Two-orbital bosons with pair exchange on the sawtooth chain at filling 2

Each site of the infinite sawtooth chain (a base chain of A sites, with a tip B joined to both ends of each base bond) holds any number of bosons a and b, with n = n_a + n_b. An A site (1/2 of all) has 2 tip bonds and 2 base bonds, and a B site has 2 tip bonds.
H = −Σ_tip K_ij − ½ Σ_base K_ij + Σ u_i, with K_ij = a_i†a_j + b_i†b_j + h.c. and u = 3n(n − 1) − (a†² + b†²)(a² + b²).
Bound e, the lowest energy per site at mean density ⟨n⟩ = 2.

Bounds and percentage ranges are rounded outwards (lower ends down, upper ends up). Gaps and other percentages come from the printed numbers.

Anderson's bound writes H as a sum of overlapping cluster Hamiltonians h, each at least its lowest level. A chemical potential handles the density: replacing u by v = u − 4n shifts e by −8. Each h conserves N = Σ n, so small N can be diagonalized (levels at or near the minimum are rounded down, to certified floors). For the tail of large N, h is bounded by a sum of one-site floors, since ±K_ij ≤ n_i + n_j, and (a†² + b†²)(a² + b²) ≤ n² gives u ≥ −3n + 2n².
A tip bond, from A to B, has h = −K₁₂ + (1/3)v₁ + ½v₂. For N = 0…6 the lowest levels are 0, −2.721, −5, −6.319, −7.2425, −6.922, −6.206. For whole n the floor is (2/3)n² − (10/3)n ≥ 2n − 32/3 on A and n² − 4.5n ≥ 2n − 10.5 on B, so h ≥ 2N − 127/6, which is at least −7.1667 from N = 7 on.
A base bond has h = −½K₁₂ + (1/6)(v₁ + v₂). For N = 0…7 the lowest levels are 0, −1.167, −2.18, −2.797, −3.247, −3.198, −2.983, −2.291. For whole n the floor is (1/3)n² − (5/3)n ≥ 0.7n − 62/15 on each end, so h ≥ 0.7N − 124/15, which is at least −2.6667 from N = 8 on.
So e ≥ 8 − 7.2425 + 1/2 × (−3.247) ≥ −0.866.

Trial states bound e from above. The best Gutzwiller product of one-site states that was found has probabilities P(0), P(1), … ≈ 0.021, 0.222, 0.480, 0.235, 0.039, 0.003, <0.001, … with a condensate amplitude of 1.27 on A, and 0.019, 0.242, 0.538, 0.182, 0.018, 0.001, <0.001, … with a condensate amplitude of 1.16 on B. From its unrounded amplitudes, on-site energy 4.1834 and hopping −3.771 give e ≤ 0.413. Products of clusters of 2 sites, holding 1/2 of the tip bonds, give 0.323. Matrix-product states of bond dimension 2, 4 and 8 give 0.255, 0.141 and 0.094.

In the table, a cluster's bonds first have equal weights within a class, each with its share of its ends. Then each u, n and bond gets its own weight. The chemical potential is optimized for every entry. Sectors up to the listed N are certified one by one, on symmetric states, which hold the lowest level by Perron–Frobenius. Gaps from the reweighted bounds to 0.094 are relative to T = 3.85, the size of the hopping energy in the matrix-product state.
clusters | sites | N ≤ | states in the largest sector | e ≥ (equal) | e ≥ (reweighted) | gap | seconds
bonds | 2, 2 | 18 | 1330 | −0.865 | −0.860 | 25% | 0.9
pairs of adjacent bonds of one class | 3, 3, 3 | 13 | 4368 | −0.439 | −0.380 | 12% | 3
triangles | 3 | 13 | 4368 | −0.381 | −0.381 | 12% | 0.6

Once averaged over the lattice's symmetries, a state has the same ⟨n⟩, ⟨u⟩ and ⟨K⟩ throughout each class, and reweighting exploits that. The optimum of the equally weighted pairs of adjacent bonds of one class has these uncertified averages:
part | averages | its best share of the class's u or K
α: 1 A site of degree 2 | ⟨n⟩ = 2.08, ⟨u⟩ = 4.31 | 0.17
β: 2 B sites of degree 1 | ⟨n⟩ = 1.96, ⟨u⟩ = 3.12 | 0.08
2 tip bonds α–β | ⟨K⟩ = 3.23 | 0.16
γ: 1 B site of degree 2 | ⟨n⟩ = 1.96, ⟨u⟩ = 3.50 | 0.92
δ: 2 A sites of degree 1 | ⟨n⟩ = 2.02, ⟨u⟩ = 3.55 | 0.43
2 tip bonds γ–δ | ⟨K⟩ = 3.17 | 0.84
ε: 1 A site of degree 2 | ⟨n⟩ = 2.06, ⟨u⟩ = 4.41 | 0.27
ζ: 2 A sites of degree 1 | ⟨n⟩ = 1.97, ⟨u⟩ = 3.55 | 0.13
2 base bonds ε–ζ | ⟨K⟩ = 3.45 | 1.00
After reweighting, ⟨u⟩ = 3.68 on A sites, ⟨u⟩ = 3.68 on B sites, ⟨K⟩ = 3.25 on tip bonds and ⟨K⟩ = 3.25 on base bonds. Leaving the weights of n, of u or of the bonds unoptimized gives −0.422, −0.433 or −0.395. With all weights free, also making equivalent sites agree on every P(n) up to n = 5 adds nothing visible. Thus −0.380 ≤ e ≤ 0.094, and the Gutzwiller bound is too high by 8.2% to 21% of T.

With the hopping scaled by s, using reweighted triangles:
s | e ≥ | Gutzwiller e ≤
1/4 | 1.850 | 2.001
1/2 | 1.361 | 1.914
3/4 | 0.579 | 1.287
5/4 | −1.437 | −0.575
3/2 | −2.550 | −1.630
2 | −4.872 | −3.856
As e is concave in s, the true hopping energy at s = 1 is at least (−4.872 − 0.094)/1 = −4.966 and at most (0.094 − 1.361)/0.5 = −2.534.